A particle in a wavy disc with the harmonic 6

A hard wall follows (0.8ρ cos t, ρ sin t), with ρ = 1 − 0.02 cos 6t. Bound the lowest eigenvalue λ of the continuum −∇² inside.

Bounds, including those on the sums u and v, are rounded outwards (lower ones down, upper ones up). Percentages come from the printed bounds.

The area is 0.80016π, so Faber–Krahn gives λ ≥ 7.227. In polar coordinates, these two sums solve −∇²ψ = k²ψ exactly, for k = 2.71 and 2.74:

u = J₀(2.71r) − 0.33 J₂(2.71r) cos 2θ − 0.23 J₄(2.71r) cos 4θ − 6.7 J₆(2.71r) cos 6θ
v = J₀(2.74r) − 0.32 J₂(2.74r) cos 2θ − 0.24 J₄(2.74r) cos 4θ − 6.2 J₆(2.74r) cos 6θ

Along the part of the wall that symmetry doesn't repeat, with each term rounded to four decimals and left out if that gives zero:

t | r, θ | u on the wall | v on the wall
0° | 0.784, 0.0° | 0.1526 − 0.1253 − 0.0097 − 0.0114 = 0.0062 | 0.1394 − 0.1231 − 0.0105 − 0.0112 = −0.0054
7.5° | 0.792, 9.3° | 0.1397 − 0.1202 − 0.0080 − 0.0067 = 0.0048 | 0.1264 − 0.1180 − 0.0087 − 0.0066 = −0.0069
15° | 0.815, 18.5° | 0.1057 − 0.1045 − 0.0030 + 0.0051 = 0.0033 | 0.0921 − 0.1025 − 0.0033 + 0.0050 = −0.0087
22.5° | 0.844, 27.4° | 0.0623 − 0.0784 + 0.0042 + 0.0166 = 0.0047 | 0.0487 − 0.0769 + 0.0045 + 0.0163 = −0.0074
30° | 0.871, 35.8° | 0.0226 − 0.0442 + 0.0112 + 0.0169 = 0.0065 | 0.0088 − 0.0433 + 0.0122 + 0.0166 = −0.0057
37.5° | 0.892, 43.8° | −0.0063 − 0.0060 + 0.0151 + 0.0029 = 0.0057 | −0.0200 − 0.0058 + 0.0163 + 0.0029 = −0.0066
45° | 0.906, 51.3° | −0.0253 + 0.0318 + 0.0144 − 0.0157 = 0.0052 | −0.0390 + 0.0311 + 0.0156 − 0.0155 = −0.0078
52.5° | 0.918, 58.5° | −0.0419 + 0.0664 + 0.0098 − 0.0271 = 0.0072 | −0.0556 + 0.0649 + 0.0107 − 0.0267 = −0.0067
60° | 0.935, 65.2° | −0.0649 + 0.0964 + 0.0028 − 0.0260 = 0.0083 | −0.0785 + 0.0942 + 0.0031 − 0.0256 = −0.0068
67.5° | 0.960, 71.7° | −0.0969 + 0.1215 − 0.0055 − 0.0120 = 0.0071 | −0.1104 + 0.1187 − 0.0060 − 0.0118 = −0.0095
75° | 0.988, 77.9° | −0.1323 + 0.1407 − 0.0141 + 0.0123 = 0.0066 | −0.1454 + 0.1372 − 0.0153 + 0.0121 = −0.0114
82.5° | 1.011, 84.0° | −0.1598 + 0.1527 − 0.0209 + 0.0378 = 0.0098 | −0.1727 + 0.1488 − 0.0226 + 0.0372 = −0.0093
90° | 1.020, 90.0° | −0.1702 + 0.1568 − 0.0236 + 0.0491 = 0.0121 | −0.1829 + 0.1527 − 0.0255 + 0.0483 = −0.0074

A fine grid with a bound on the second derivative proves u ≥ 0.0031 and v ≤ −0.0054 on the whole wall. As v(0) = 1, a nodal domain of v lies inside, so λ ≤ 2.74² = 7.5076. If u were negative somewhere inside, that nodal domain would have the level 2.71², and so by Faber–Krahn an area of at least 0.7874π. For r ≤ 0.15, |Jₘ(x)| ≤ (x/2)ᵐ/m! gives u ≥ J₀(0.4065) − 0.007 > 0. The remaining area 0.77766π is too small. So u is positive, and by Barta λ ≥ 2.71² = 7.3441. Linear programs for the coefficients, which must leave a margin for the gaps in the grid, give:

highest order | lower | upper | gap/upper | time
0 | 5.55 | 9.41 | 41% | 0.2 s
2 | 7.11 | 7.71 | 7.8% | 0.2 s
4 | 7.12 | 7.70 | 7.5% | 0.3 s
8 | 7.399 | 7.435 | 0.48% | 0.3 s
14 | 7.4150 | 7.4188 | 0.051% | 0.5 s
22 | 7.41650 | 7.41731 | 0.011% | 0.9 s

The best lower bound, 7.41650, beats Faber–Krahn by 2.6%.